Partition function of an Ising spin glass on the tesseract

Spins σ = ±1 on sites a to p have H = −ΣJσσ′ over 32 bonds.
J = 1: bf, bj, ck, fh, gh, go, jn, kl, mn, mo, op
J = −1: ac, ae, ai, bd, cd, cg, dh, dl, em, fn, hp, jl, lp
J = 3: ab, ef, np
J = −3: eg, ij, ik, im, ko
Bound ln Z at kT = 2.

Bounds are rounded outwards (lower ones down, upper ones up), and the gaps between them come from the printed numbers.

As a trial state, keep only the tree ab, bj, cg, dl, ef, eg, fn, go, hp, ij, im, ko, lp, mn, np. Correlations multiply along it, with t₁ = tanh(1/2) = 0.4621 and t₃ = tanh(3/2) = 0.9051, so the other bonds' J⟨σσ⟩ are: ac via bjimnfeg, t₁⁴t₃⁵; ae via bjimnf, t₁³t₃⁴; ai via bj, t₁t₃²; bd via jimnpl, −t₁⁴t₃³; bf via jimn, −t₁³t₃²; cd via gefnpl, t₁⁴t₃³; ck via go, t₁²t₃; dh via lp, t₁³; em via fn, t₁²t₃; fh via np, t₁²t₃; gh via efnp, −t₁²t₃³; ik via mnfego, −3t₁³t₃⁴; jl via imnp, t₁²t₃³; jn via im, t₁t₃²; kl via ogefnp, t₁³t₃⁴; mo via nfeg, t₁³t₃²; op via gefn, t₁²t₃³. Gibbs–Bogoliubov adds (t₁³ + 3t₁²t₃ + 2t₁t₃² + t₁²t₃³ − t₁³t₃⁴ + t₁⁴t₃⁵)/T to 16 ln 2 + 7 ln cosh(3/2) + 8 ln cosh(1/2), so ln Z ≥ 18.817. Retuning the tree's correlations gives 19.556, with fn moving most, to −0.93.

If a random tree contains each bond with probability ρ, then H is the mean of tree models with couplings J/ρ, and convexity bounds ln Z from above. With the three trees
ab, ac, bf, cd, ef, eg, fh, fn, ij, im, jl, jn, kl, mo, np
ab, ae, ai, bd, cg, ef, eg, em, hp, ij, ik, ko, lp, mn, np
ab, bj, ck, dh, dl, ef, eg, gh, go, ij, ik, im, ko, np, op
equally likely, ln Z ≤ 16 ln 2 + 13 ln cosh(3/2) + 2 ln cosh(9/4) ≤ 25.347. Weighting all spanning trees by Π|J| makes ρ = |J| times the effective resistance: it runs from about 0.34 on mo to about 0.72 on np. The unrounded values give 25.524.

Any n sites can hold Σρ ≤ n − 1, and within that limit the best ρ evens out |J|/ρ. Taking the densest part each time, and then contracting it, gives the bonds among i, k, m, o, with Σ|J| = 10 for three tree bonds; then the rest, with Σ|J| = 38 for twelve tree bonds. So ln Z ≤ 16 ln 2 + 3 ln cosh(5/3) + 12 ln cosh(19/12) ≤ 25.294, whatever the signs.

Splitting Z by the relative signs of some spins merges them into one, which feels the sum of their fields. Each line bounds one branch's ln Z with its own best ρ, after any constant ΣJσσ′/T among the merged spins.
k = m: field c − e − 6i + l + n − 2o; 15 ln 2 + ln cosh(3) + 13 ln cosh(20/13) ≤ 24.282
k = −m: field c + e + l − n − 4o; 15 ln 2 + ln cosh(2) + 5 ln cosh(3/2) + 8 ln cosh(23/16) ≤ 22.394
k = m = j: field b + c − e − 9i + 2n − 2o; 14 ln 2 + ln cosh(9/2) + 11 ln cosh(3/2) + ln cosh(1) ≤ 23.355
k = m = −j: field −b + c − e − 3i + 2l − 2o; 14 ln 2 + 5 ln cosh(3/2) + 8 ln cosh(23/16) ≤ 20.376
k = −m = j: field b + c + e − 3i − 4o; 14 ln 2 + ln cosh(2) + 8 ln cosh(3/2) + 3 ln cosh(4/3) + ln cosh(1) ≤ 20.429
k = −m = −j: field −b + c + e + 3i + 2l − 2n − 4o; 14 ln 2 + ln cosh(2) + 12 ln cosh(19/12) ≤ 22.207
The table sums Z over these branches and those of further splits, giving each its own retuned tree for the lower bound. The spins are picked greedily for the upper bound, in an untimed search. Gaps are relative to ln Z − 16 ln 2, which by enumeration is 9.126.
spins merged | ln Z ≥ | ln Z ≤ | gap | time
km | 19.768 | 24.423 | 51% | 0.2 s
kmj | 19.826 | 23.707 | 43% | 0.4 s
kmjf | 19.942 | 23.050 | 34% | 0.6 s
kmjfg | 19.992 | 21.676 | 18% | 1 s
kmjfga | 20.059 | 21.152 | 12% | 2 s
kmjfgad | 20.157 | 20.708 | 6.0% | 3 s
kmjfgadp | 20.215 | 20.216 | 0.011% | 0.6 s

Of 24 rings of 4 bonds, 10 are frustrated. Enumeration gives the levels −36 (×2), −32 (×18), −28 (×152), −24 (×524), … and ln Z = 20.216. Bethe's choice ρ = 1 gives 20.817, which the bounds already show to be too high. At other temperatures, without branching, ln Z is bounded as follows.
T | tree ≥ | exact | reweighted ≤
8 | 11.69 | 11.82 | 12.27
4 | 13.38 | 13.84 | 15.46
1 | 36.81 | 36.87 | 48.72
1/2 | 72.69 | 72.70 | 96.70